Cluster expansion of a lattice gas on the sodalite net: how to share the energy among clusters

The infinite sodalite net has sites (2,1,0), (1,2,0), (2,0,1), (0,2,1), (1,0,2), (0,1,2), repeated with periods (2,2,2), (2,−2,2) and (−2,2,2), with metric R² = x² + y² + z². Each site has an occupation n = 0 or 1, and H = Σ V nᵢnⱼ + Σ W nᵢnⱼnₖ + Σ Y nᵢnⱼnₖnₗ − Σ μ nᵢ, counting each pair once, with couplings labelled by symmetry class. W acts on every image of the right triangle (2,−1,0), (2,1,0), (2,0,1) (2 per site). Y acts on every image of the square (2,0,−1), (2,−1,0), (2,1,0), (2,0,1) (1/2 per site).

class | R² | example | pairs per site
1 | 2 | (2,1,0) to (1,2,0) | 2

Bound the ground-state energy per site, E₀, for (V₁, W, Y, μ) = (4, 1, −1, 11), (4, −2, 1, 10) and (4, 1, 1, 19).

With spatial averages θ = ⟨n⟩, P = ⟨nᵢnⱼ⟩, T = ⟨nᵢnⱼnₖ⟩ and U = ⟨nᵢnⱼnₖnₗ⟩, the energy per site is E = 2V₁P₁ + 2WT + (1/2)YU − μθ. If a cluster's energy ε averages to E over its symmetry images, then E₀ ≥ min ε. Equal shares divide each coefficient by the number of such terms in the cluster. Optimized shares, from a linear program, move weight between terms that are congruent under the lattice's symmetries. Consistent marginals also allow differences of congruent products that are not in H, which average to zero too. Every bound is checked exactly on all states. The clusters need not be nested, and a site's letter also stands for its value.

sites | cluster | terms in θ, P₁, T, U | states up to symmetry
4 | a (2,0,−1), b (2,−1,0), c (2,1,0), d (2,0,1) | 4, 4, 4, 1 | 6
7 | a (2,0,−1), b (2,−1,0), c (2,1,0), d (1,2,0), e (3,2,0), f (2,3,0), g (2,0,1) | 7, 8, 8, 2 | 42
8 | a (−2,0,−1), b (2,0,−1), c (−2,−1,0), d (2,−1,0), e (−2,1,0), f (2,1,0), g (−2,0,1), k (2,0,1) | 8, 8, 8, 2 | 34
10 | a (2,0,−1), b (0,2,−1), c (2,−1,0), d (2,1,0), e (−1,2,0), f (1,2,0), g (3,2,0), k (2,3,0), l (2,0,1), m (0,2,1) | 10, 12, 12, 3 | 336
12 | a (2,0,−1), b (0,2,−1), c (2,−1,0), d (2,1,0), e (−1,2,0), f (1,2,0), g (2,0,1), k (0,2,1), l (0,−1,2), m (−1,0,2), o (1,0,2), p (0,1,2) | 12, 15, 12, 3 | 720

The 4-site cluster can be checked by hand. The table below lists its states up to symmetry, with their sums of the terms in θ, P₁, T, U, and their energies.
For (4, 1, −1, 11), equal shares for (θ, P₁, T, U) are (−11/4, 2, 1/2, −1/2), which gives ε₁ ≥ −11/2.
For (4, −2, 1, 10), equal shares are (−5/2, 2, −1, 1/2), which gives ε₂ ≥ −11/2.
For (4, 1, 1, 19), equal shares are (−19/4, 2, 1/2, 1/2), which gives ε₃ ≥ −39/4.

abcd | sums of its terms | 4ε₁ | 2ε₂ | 4ε₃
0000 | 0, 0, 0, 0 | 0 | 0 | 0
0001 | 1, 0, 0, 0 | −11 | −5 | −19
0011 | 2, 1, 0, 0 | −14 | −6 | −30
0110 | 2, 0, 0, 0 | −22 | −10 | −38
0111 | 3, 2, 1, 0 | −15 | −9 | −39
1111 | 4, 4, 4, 1 | −6 | −11 | −34

For (4, 1, −1, 11), take particles only at (1,2,0), (3,2,0), (2,0,1), (0,1,2), (0,3,2), (2,0,3), with periods (4,0,0), (0,4,0), (0,0,4) (12-site cell, space group Pm-3n). Its moments (θ, P₁, T, U) are (1/2, 0, 0, 0), so E₀ ≤ −11/2. The table gives a lowest state of each cluster under equal shares, and its lower bounds. Gaps, in brackets, are relative to the ordering energy (a uniformly random configuration’s energy minus this one’s), −105/32 + 11/2 = 71/32. Consistent marginals gain nothing over optimized shares on these clusters. An entry “same” repeats the bound to its left.

sites | lowest state | equal | optimized
4 | 0110 | −11/2 | same
7 | 1001101 | −44/7 (35%) | −11/2
8 | 00111100 | −11/2 | same
10 | 1100001111 | −89/15 (20%) | −11/2
12 | 011100010110 | −11/2 | same

So E₀ = −11/2. On 7 sites equal shares pick 1001101, which, averaged over the cluster's symmetries, gives ⟨b⟩ = 0 but ⟨a⟩ = 1, although these are congruent.

For (4, −2, 1, 10), take the full lattice. Its moments are (1, 1, 1, 1), so E₀ ≤ −11/2. Gaps, in brackets, are relative to the ordering energy, −111/32 + 11/2 = 65/32. Consistent marginals gain nothing over optimized shares on these clusters.

sites | lowest state | equal | optimized
4 | 1111 | −11/2 | same
7 | 1001101 | −40/7 (11%) | −11/2
8 | 11111111 | −11/2 | same
10 | 1100111011 | −11/2 | same
12 | 111111111111 | −11/2 | same

So E₀ = −11/2.

For (4, 1, 1, 19), take vacancies only at (2,1,0), (0,2,1), (3,0,2), with periods (4,0,0), (0,4,0), (0,0,4) (12-site cell, space group R32). Its moments are (3/4, 1/2, 1/4, 0), so E₀ ≤ −39/4. Gaps, in brackets, are relative to the ordering energy, −231/32 + 39/4 = 81/32. Consistent marginals gain nothing over optimized shares on these clusters.

sites | lowest state | equal | optimized
4 | 0111 | −39/4 | same
7 | 1101111 | −165/14 (80%) | −39/4
8 | 00111111 | −39/4 | same
10 | 1110101111 | −173/15 (70%) | −39/4
12 | 111011101101 | −211/20 (32%) | −39/4

So E₀ = −39/4. On 7 sites equal shares pick 1101111, which gives ⟨c⟩ = 0 but ⟨a⟩ = 1.

The linear programs for the two largest clusters took 0.2 s on 10 sites and 0.3 s on 12 sites.